Klein–Gordon levels of a spinless particle in the soft-core Coulomb potential, from both sides

In the continuum in two dimensions (ħ = c = 1, unit mass), (E − V)²ψ = (1 − ∇²)ψ with V = −1.2/√(r² + 0.25). Bound the lowest positive E for |m| = 1, |m| = 2 and |m| = 3. Errors are relative to the binding energy 1 − E.

Bounds are rounded outwards (lower ones down, upper ones up). Errors come from the printed numbers.

In each sector, and for any φ(r), completing a square gives 1 − ∇² ≥ M = 1 + φ′ + (2|m| + 1)φ/r − φ². A solution needs (E − V)² ≥ M somewhere, and V ≤ 0, so E ≥ inf L with L = V + √M. From above, a trial energy E < 1 is at or above the level once ⟨(E − V)²⟩ ≥ 1 + ⟨p²⟩ in some state, so any reduced radial function u gives E ≤ ⟨V⟩ + √(1 + ⟨p²⟩ − ⟨V²⟩ + ⟨V⟩²). From a simple start, and with coefficients from convex optimization, each step adds the term that does best and can be rounded and proved in interval arithmetic, with near ties going to the shorter formula. A few of the others, picked by rank, are compared with it, using unrounded and uncertified optima. The tables give L at a few radii, the lower bound's error, and the time to round and prove it. Errors are measured from the middle of a validated node count's interval.

Take |m| = 1.
1. With φ = 0.82, M = 2.46/r + 0.3276 and L ≥ 0.564, tightest at r ≈ 0.67 and ∞.
2. Adding r/(1 + r²) removes 86% of the error. That gain would be 97% as large with r/√(25 + r²) and 59% with r/(0.2 + r). With φ = 0.769 + 0.35r/(1 + r²), M = 2.307/r + 0.408639 + 1.4/(1 + r²) − 0.5383r/(1 + r²) − 0.8225r²/(1 + r²)² and L ≥ 0.638, tightest at r ≈ 1.4 and ∞.
3. Adding r/√(0.25 + r²) removes 78% of the error. That gain would be 99% as large with r/(0.01 + r²) and 73% with 1/(0.1 + r). With φ = 0.2 + 0.375r/(1 + r²) + 0.5614r/√(0.25 + r²), φ′ + 3φ/r = 0.6/r + 0.75(2 + r²)/(1 + r²)² + 4.4912(1 + 3r²)/(1 + 4r²)^(3/2) and L ≥ 0.6477, tightest at r ≈ 0.54 and 2.0.
4. Adding r/(1 + r) removes 91% of the error. That gain would be 63% as large with 1/(0.5 + r) and 14% with r/(0.04 + r²). With φ = 0.003 + 0.06r/(1 + r²) + 1.205r/√(0.25 + r²) − 0.455r/(1 + r), φ′ + 3φ/r = 0.009/r + 0.12(2 + r²)/(1 + r²)² + 9.64(1 + 3r²)/(1 + 4r²)^(3/2) − 0.455(4 + 3r)/(1 + r)² and L ≥ 0.65024, tightest at r ≈ 0.73 and 2.4.
A node count gives 0.650488 < E < 0.650489.
step | L(0.4) | L(0.98) | L(1.8) | L(3.2) | L(6) | error | time
1 | 0.671 | 0.594 | 0.659 | 0.677 | 0.660 | 25% | 30 ms
2 | 0.790 | 0.642 | 0.640 | 0.646 | 0.650 | 3.6% | 90 ms
3 | 0.6570 | 0.6524 | 0.6479 | 0.6504 | 0.6541 | 0.80% | 0.2 s
4 | 0.65243 | 0.65047 | 0.65036 | 0.65038 | 0.65162 | 0.071% | 0.2 s
u = r^(3/2) e^(−0.87r) has ⟨p²⟩ = 0.7569, ⟨V⟩ ≈ −0.634115 and ⟨V²⟩ ≈ 0.507290, so the root is about 1.285189 and E ≤ 0.65108 (0.17%). u = r^(3/2) e^(−0.882√(r² + 0.04)) has ⟨p²⟩ ≈ 0.763883, ⟨V⟩ ≈ −0.637443 and ⟨V²⟩ ≈ 0.510652, so the root is about 1.288241 and E ≤ 0.65080 (0.089%). The Schrödinger level, near 0.7195 with its rest mass, is too high by about 20%.

Take |m| = 2. As V ≥ −1.2/r, N = ½ + √(4 − 1.44) ≈ 2.10000 gives E ≥ N/√(N² + 1.44) ≥ 0.8682 (4.1%).
1. With φ = 0.59, M = 2.95/r + 0.6519 and L ≥ 0.807, tightest at r ≈ 0.74 and ∞.
2. Adding 1/(2 + r) removes 99% of the error. That gain would be 99.9% as large with r/(0.5 + r). With φ = 0.466 + 0.587/(2 + r), M = 2.33/r + 0.782844 + 2.935/(r(2 + r)) − 0.547084/(2 + r) − 0.931569/(2 + r)² and L ≥ 0.87272, tightest at r ≈ 1.4 and 5.3.
3. Adding r/√(100 + r²) removes 73% of the error. That gain would be 95% as large with r e^(−0.05r). With φ = 0.424 + 0.72/(2 + r) + 0.0517r/√(100 + r²), φ′ + 5φ/r = 2.12/r + 1.44(5 + 2r)/(r(2 + r)²) + 0.2585(120 + r²)/(100 + r²)^(3/2) and L ≥ 0.87317, tightest at r ≈ 4.7 and 10.
A node count gives 0.8733376 < E < 0.8733377.
step | L(1) | L(3) | L(5) | L(7.7) | L(10) | error | time
1 | 0.825 | 0.884 | 0.876 | 0.862 | 0.853 | 52% | 30 ms
2 | 0.87741 | 0.87371 | 0.87274 | 0.87329 | 0.87425 | 0.49% | 80 ms
3 | 0.88195 | 0.87329 | 0.87317 | 0.87321 | 0.87319 | 0.13% | 0.2 s
u = r^(5/2) e^(−0.55r) has ⟨p²⟩ = 0.3025, ⟨V⟩ ≈ −0.260889 and ⟨V²⟩ ≈ 0.083551, so the root is about 1.134466 and E ≤ 0.87358 (0.19%). u = r^2.31 e^(−0.51r) has ⟨p²⟩ ≈ 0.3051327, ⟨V⟩ ≈ −0.2615924 and ⟨V²⟩ ≈ 0.0854307, so the root is about 1.1349593 and E ≤ 0.873367 (0.023%).

Take |m| = 3. As V ≥ −1.2/r, N = ½ + √(9 − 1.44) ≈ 3.24955 gives E ≥ N/√(N² + 1.44) ≥ 0.93808 (0.54%).
1. With φ = 0.45, M = 3.15/r + 0.7975 and L ≥ 0.893, tightest at r = ∞.
2. Adding 1/(0.5 + r) removes 99.99% of the error. That gain would be 99.9% as large with r/(0.25 + r²). With φ = 0.3453 + 0.2467/(0.5 + r), M = 2.4171/r + 0.88076791 + 1.7269/(r(0.5 + r)) − 0.17037102/(0.5 + r) − 0.30756089/(0.5 + r)² and L ≥ 0.9384062, tightest at r ≈ 12.
A node count gives 0.938412127 < E < 0.938412128.
step | L(4) | L(6.8) | L(10) | L(15) | L(20) | error | time
1 | 0.9613 | 0.9468 | 0.9349 | 0.9238 | 0.9173 | 74% | 40 ms
2 | 0.9384127 | 0.9384112 | 0.9384073 | 0.9384076 | 0.9384136 | 0.0096% | 0.1 s
u = r^(7/2) e^(−0.37r) has ⟨p²⟩ = 0.1369, ⟨V⟩ ≈ −0.1265701 and ⟨V²⟩ ≈ 0.0186489, so the root is about 1.0650216 and E ≤ 0.938452 (0.065%). u = r^3.3 e^(−0.349r) has ⟨p²⟩ ≈ 0.137092035, ⟨V⟩ ≈ −0.126611839 and ⟨V²⟩ ≈ 0.018845751, so the root is about 1.065024339 and E ≤ 0.93841250 (0.00060%).

Without the node counts, the best bounds above put the steps from one of these levels to the next between 0.22237 and 0.22313, and between 0.06503 and 0.06525.